Is there a complete gap above band 4 of a centred rectangular lattice with plane group c2mm?

An atom in the infinite continuum has H = −∇² + V with

V = −5 cos x cos y − 1.5 cos 2x.

The coordinates are the phases bᵢ·r of the conventional cell's reciprocal basis, so ∇² = ∂x² + 0.5∂y², with energies in units of ħ²b₁²/2m. Reciprocal vectors G = (h, j) have integer entries with h + j even, and |G|² = h² + 0.5j². Bound Δ = min E₅(k) − max E₄(k), over the whole Brillouin zone of the primitive cell.

Bounds are rounded outwards (lower ones down, upper ones up), and squared distances are rounded up. Percentages and bounds on Δ come from the printed numbers, unless marked “before rounding” or “by slope”.

Term by term, V ≥ v = −(5×1 + 1.5×1) = −6.5. Treated as separate oscillators (uncertified), the wells give Δ ≈ 2.0.

well at (in units of π) | per primitive cell | V | curvatures κ | quanta √(2κ) | lowest level
(0, 0) | 1 | −6.50 | 2.50, 11.0 | 2.24, 4.69 | −3.04

Symmetry and time reversal leave 1/4 of the zone, a quadrilateral with corners Γ = (0, 0), (0, 1), (3/4, 0) and (1/4, 1), where |k|² ≤ 9/16. Plane waves up to a cutoff give upper bounds. On the rest H(k) ≥ d(G) = (|G| − |k|max)² − 6.5. If every d exceeds 2, subtracting Σ V|G⟩⟨G|V/(d − 2) over them (Schur) gives a lower matrix, whose levels below 2 are lower bounds at every k. Where a coarse search puts the edges, the two matrices give:

G² up to | waves | least d | E₄ at (3/4, 0) | E₅ at (3/10, 0)
4 | 9 | (√5.5 − 0.750)² − 6.5 ≈ −4.0 | ≤ 1.82, no lower bound | ≤ 2.32, no lower bound
9.5 | 23 | (√12 − 0.750)² − 6.5 ≈ 0.9 | ≤ 0.69, no lower bound | ≤ 1.68, no lower bound
22 | 51 | (√24 − 0.750)² − 6.5 ≈ 10.7 | [0.5386, 0.5479] | [1.6288, 1.6319]
44 | 99 | (√48 − 0.750)² − 6.5 ≈ 31.7 | [0.54290, 0.54292] | [1.63056, 1.63057]

With 99 waves, the symmetry points and corners show that Δ ≤ 1.64 − 0.54 = 1.1:

k | levels for V = 0 | lower bands, roughly | E₄ | E₅
Γ | 0, 3/2 (×4) | −3.3, −1.3, 0.3 | [0.48, 0.49] | [1.63, 1.64]
(1/2, 1/2) | 3/8 (×2), 11/8 (×2), 19/8 (×2) | −3.3, −1.4, 0.4 | [0.42, 0.43] | [1.94, 1.95]
(0, 1) | 1/2 (×2), 1 (×2), 3 (×4) | −3.3, −1.4, 0.4 | [0.53, 0.54] | [1.81, 1.82]
(3/4, 0) | 9/16 (×3), 25/16, 41/16 (×2) | −3.3, −1.4, 0.3 | [0.54, 0.55] | [1.75, 1.76]

In between, use that H(k) − |k|² is affine in k. Cut the domain into six cells and freeze the four lowest states of each centre. Their top Ritz value is at least E₄ and convex in k, so the corners prove E₄ ≤ 0.87:

corners | top Ritz value there
Γ, (0, 1/2), (1/8, 1/2) | 0.57, 0.46, 0.47
Γ, (1/2, 1/2), (1/8, 1/2) | 0.66, 0.61, 0.47
Γ, (3/4, 0), (1/2, 1/2) | 0.87, 0.80, 0.58
(0, 1/2), (0, 1), (1/8, 1/2) | 0.46, 0.74, 0.47
(1/8, 1/2), (0, 1), (1/4, 1) | 0.60, 0.62, 0.62
(1/8, 1/2), (1/2, 1/2), (1/4, 1) | 0.50, 0.54, 0.74

For E₅, cut the domain afresh, and in each cell add to the lower matrix a large multiple of the projector on the centre's four lowest states. That has rank four, so the least eigenvalue μ is still at most E₅. For any point c, μ − |k − c|² is concave in k, so its least value at the corners bounds the whole cell. With rounded entries this gives E₅ ≥ 1.37:

corners | μ there | c | squared distance to c | least difference
Γ, (0, 1/2), (1/8, 1/2) | 1.56, 1.86, 1.84 | Γ | 0, 0.13, 0.15 | 1.56
Γ, (1/2, 1/2), (1/8, 1/2) | 1.49, 1.83, 1.86 | (0.02, 0.02) | 0.01, 0.35, 0.13 | 1.48
Γ, (3/4, 0), (1/2, 1/2) | 1.43, 1.66, 1.77 | (0.22, 0) | 0.05, 0.29, 0.21 | 1.37
(0, 1/2), (0, 1), (1/8, 1/2) | 1.85, 1.63, 1.86 | (0, 1) | 0.13, 0, 0.15 | 1.63
(1/8, 1/2), (0, 1), (1/4, 1) | 1.73, 1.76, 1.69 | (0.21, 0.82) | 0.06, 0.07, 0.02 | 1.67
(1/8, 1/2), (1/2, 1/2), (1/4, 1) | 1.81, 1.87, 1.58 | (1/4, 1) | 0.15, 0.19, 0 | 1.58

Conversely, E₄ ≥ 0.54372 at (45/64, 0) and E₅ ≤ 1.63003 at about (0.264, 0), both found by the bisection below, so Δ ≤ 1.08631. The slack is the distance to that, as a share of its size. Now bisect the worst cell repeatedly, each half keeping its parent's bound if that is better. Here the corner values and distances aren't rounded. For comparison, the last column uses only that √(E + 6.5) has slope at most 1 in k, with at least as many cells.

cells | max E₄ ≤ | min E₅ ≥ | Δ ≥ | slack | time | Δ ≥, by slope
2 + 2 | 1.10 | 1.18 | 0.08 | 93% | 15 ms | −3.98
6 + 6 | 0.87 | 1.38 | 0.51 | 53% | 62 ms | −2.49
24 + 24 | 0.578 | 1.609 | 1.031 | 5.1% | 0.3 s | −0.67
100 + 100 | 0.54393 | 1.63001 | 1.08608 | 0.021% | 1.1 s | 0.34

So 1.08608 ≤ Δ ≤ 1.08631, and the gap is complete. Before rounding, the cutoff's uncertainty in the two levels behind the upper bound makes up 4.6% of this interval. Discarding the cells whose bounds rule them out puts the maximum within 0.21 of (45/64, 0) and the minimum within 0.013 of (0.264, 0), up to symmetry, so the gap is indirect. The oscillator estimate is about 1.8 times the gap.

The same proof at other depths gives:

V scaled by | max E₄ | min E₅ | Δ
0.25 | [2.07, 2.08] | [1.65, 1.66] | [−0.43, −0.41]
0.5 | [1.68, 1.69] | [1.74, 1.76] | [0.05, 0.08]
0.75 | [1.16, 1.17] | [1.75, 1.76] | [0.58, 0.60]
1 | [0.54372, 0.54393] | [1.63001, 1.63003] | [1.08608, 1.08631]

The gap opens between 0.25 and 0.5 times this depth.